A conformal image of the disc, of degree 9

The region is the image of |z| < 1 under f = z + z⁴/8 − z⁶/36 − z⁹/54. Bound the lowest eigenvalue λ of the continuum −∇² with a hard wall.

Bounds are rounded outwards (lower ones down, upper ones up). Gaps and percentages come from the printed bounds.

Here f′ = 1 + z³/2 − z⁵/6 − z⁸/6, and 1/2 + 1/6 + 1/6 ≤ 1, so Re f′ > 0 and f is one-to-one. Pulled back to the disc, with z = r exp(iθ), the problem is −∇²ψ = λ|f′|²ψ. The area is π(1 + 1/16 + 1/216 + 1/324) ≤ 1.07022π, so with j = 2.4048255…, Faber–Krahn gives λ ≥ j²/1.07022 ≥ 5.403. The trial state 1 − r² gives λ ≤ 1/(1/6 + 1/480 + 1/12096 + 1/35640) ≤ 5.923. The torsion function solves −∇²w₁ = |f′|² term by term:

source | term of w₁ | ∫source×w₁/π
1 | (1 − r²)/4 | 0.12837
r⁶/4 | (1 − r⁸)/256 | 0.00326
r¹⁰/36 | (1 − r¹²)/5184 | 0.00017
r¹⁶/36 | (1 − r¹⁸)/11664 | 0.00008
−r⁸/6 × cos 2θ | −(r² − r¹⁰)/576 × cos 2θ | 0.00001
r³ × cos 3θ | (r³ − r⁵)/16 × cos 3θ | 0.00158
r¹³/18 × cos 3θ | (r³ − r¹⁵)/3888 × cos 3θ | 0.00002
−r⁵/3 × cos 5θ | −(r⁵ − r⁷)/72 × cos 5θ | 0.00007
−r¹¹/6 × cos 5θ | −(r⁵ − r¹³)/864 × cos 5θ | 0.00002
−r⁸/3 × cos 8θ | −(r⁸ − r¹⁰)/108 × cos 8θ | 0.00002

The last column adds up to m₁ ≤ 0.13360. The disc with the same torsional rigidity πm₁ has a lower level (Kohler-Jobin), so λ ≥ j²/√(8m₁) ≥ 5.5939. Iterate −∇²wₙ₊₁ = |f′|²wₙ exactly, with mₙ = ∫|f′|²wₙ/π and m₀ = area/π. Then wₙ has the energy m₂ₙ₋₁/m₂ₙ, an upper bound, and the variance m₂ₙ₋₂/m₂ₙ − (m₂ₙ₋₁/m₂ₙ)². From below, Payne–Rayner's (∫ψ)² ≥ (4π/λ)∫ψ² gives λ²ⁿ⁺¹ ≥ 4/m₂ₙ, and Temple can use λ₂ ≥ 10.8, twice Faber–Krahn's bound (Krahn–Szegő).

n | m₂ₙ₋₁ | m₂ₙ | variance | Payne–Rayner | Temple | upper | Temple's gap/upper | time so far
1 | 0.133592 | 0.0224454 | 12.26 | 5.6274 | 3.423 | 5.952 | 42% | 4 ms
2 | 0.00390206 | 0.000682413 | 0.20 | 5.6702 | 5.679 | 5.719 | 0.70% | 40 ms
3 | 0.000119483 | 2.09251×10⁻⁵ | 0.0077 | 5.6817 | 5.7085 | 5.7101 | 0.028% | 0.2 s

The best mixtures of the first two, three and four iterates put λ in [5.692, 5.712], [5.709611, 5.709673] and [5.709669, 5.709670]. Against the last upper bound, Faber–Krahn is 5.4% too low, and Kohler-Jobin 2.0%.